Exactly solvable pieces for the spin-1 Heisenberg model on the honeycomb lattice

Spins 1 sit on the infinite honeycomb lattice. Its 2D cell has two sites (A1, A2), and A2(−1,0) is A2 shifted by (−1,0) cells. Each cell's three bonds are equivalent, with J = 1: A1–A2, A1–A2(−1,0), A1–A2(0,−1).
H = Σ J Sᵢ·Sⱼ counts each bond once, with ħ = 1. Bound the ground-state energy per site, e.

Decimal bounds are rounded outwards (lower ones down, upper ones up). Gaps and percentages come from the printed numbers.

Let c be the mean of ⟨S·S⟩ over the bonds. There are 3/2 bonds per site, so e = (3/2)c. An operator inequality on a small piece, averaged over its symmetry copies, constrains c in any state. Minimizing e under such constraints gives a lower bound. A piece's sites are numbered as listed, and a sum of spins shares its letter with its quantum number.

Single bonds allow −2 ≤ c ≤ 1, so e ≥ −3, with the optimum c = −2.

Stars.
(a) On the three-arm star {A1, A2, A2(−1,0), A2(0,−1)}, K = S₂+S₃+S₄ and T = S₁+K give S₁·K = (1/2)T(T+1) − (1/2)K(K+1) − 1, with minimum −4 at (K, T) = (3, 2) (next −3 at (2, 1), then −2 at (1, 0)). Its three bonds give 3c ≥ −4, which the last optimum's −6 violates.
By (a), e = (1/2)(3c) ≥ −2, now at c = −4/3.

Trial states give upper bounds.
Put A2 down and A1 up in every cell. Then 3 of 3 bonds are antiparallel, so c = −1 and e ≤ −3/2 = −1.5.
On each antiparallel bond, with i up and j down, now apply exp(−2iθ SˣᵢSʸⱼ), and write s = sin θ, u = cos θ. These gates commute, and a partner of spin S shortens a site's mean spin by u^(2S). Summing 2S over a site's partners gives m = 6. With g = uᵐ⁻¹, a gated bond's ⟨S·S⟩ is multiplied by gᵢgⱼ + s(gᵢ + gⱼ):
  c = −u¹⁰ − 2su⁵
At s = 0.18, c ≈ −1.1797 and e ≤ −1.7695.

Each row keeps the pieces above it, except in the last column. Gaps run from the exact fractions above to the −1.7695 of the gated state, relative to its magnitude.
pieces added | inequalities kept for these pieces (the strongest for each left side) | e ≥ | gap | e ≥ from these and single bonds
single bonds | 2 | −3.0000 | 70% | −3.0000
stars | 1 | −2.0000 | 13% | −2.0000

So −2.0000 ≤ e ≤ −1.7695.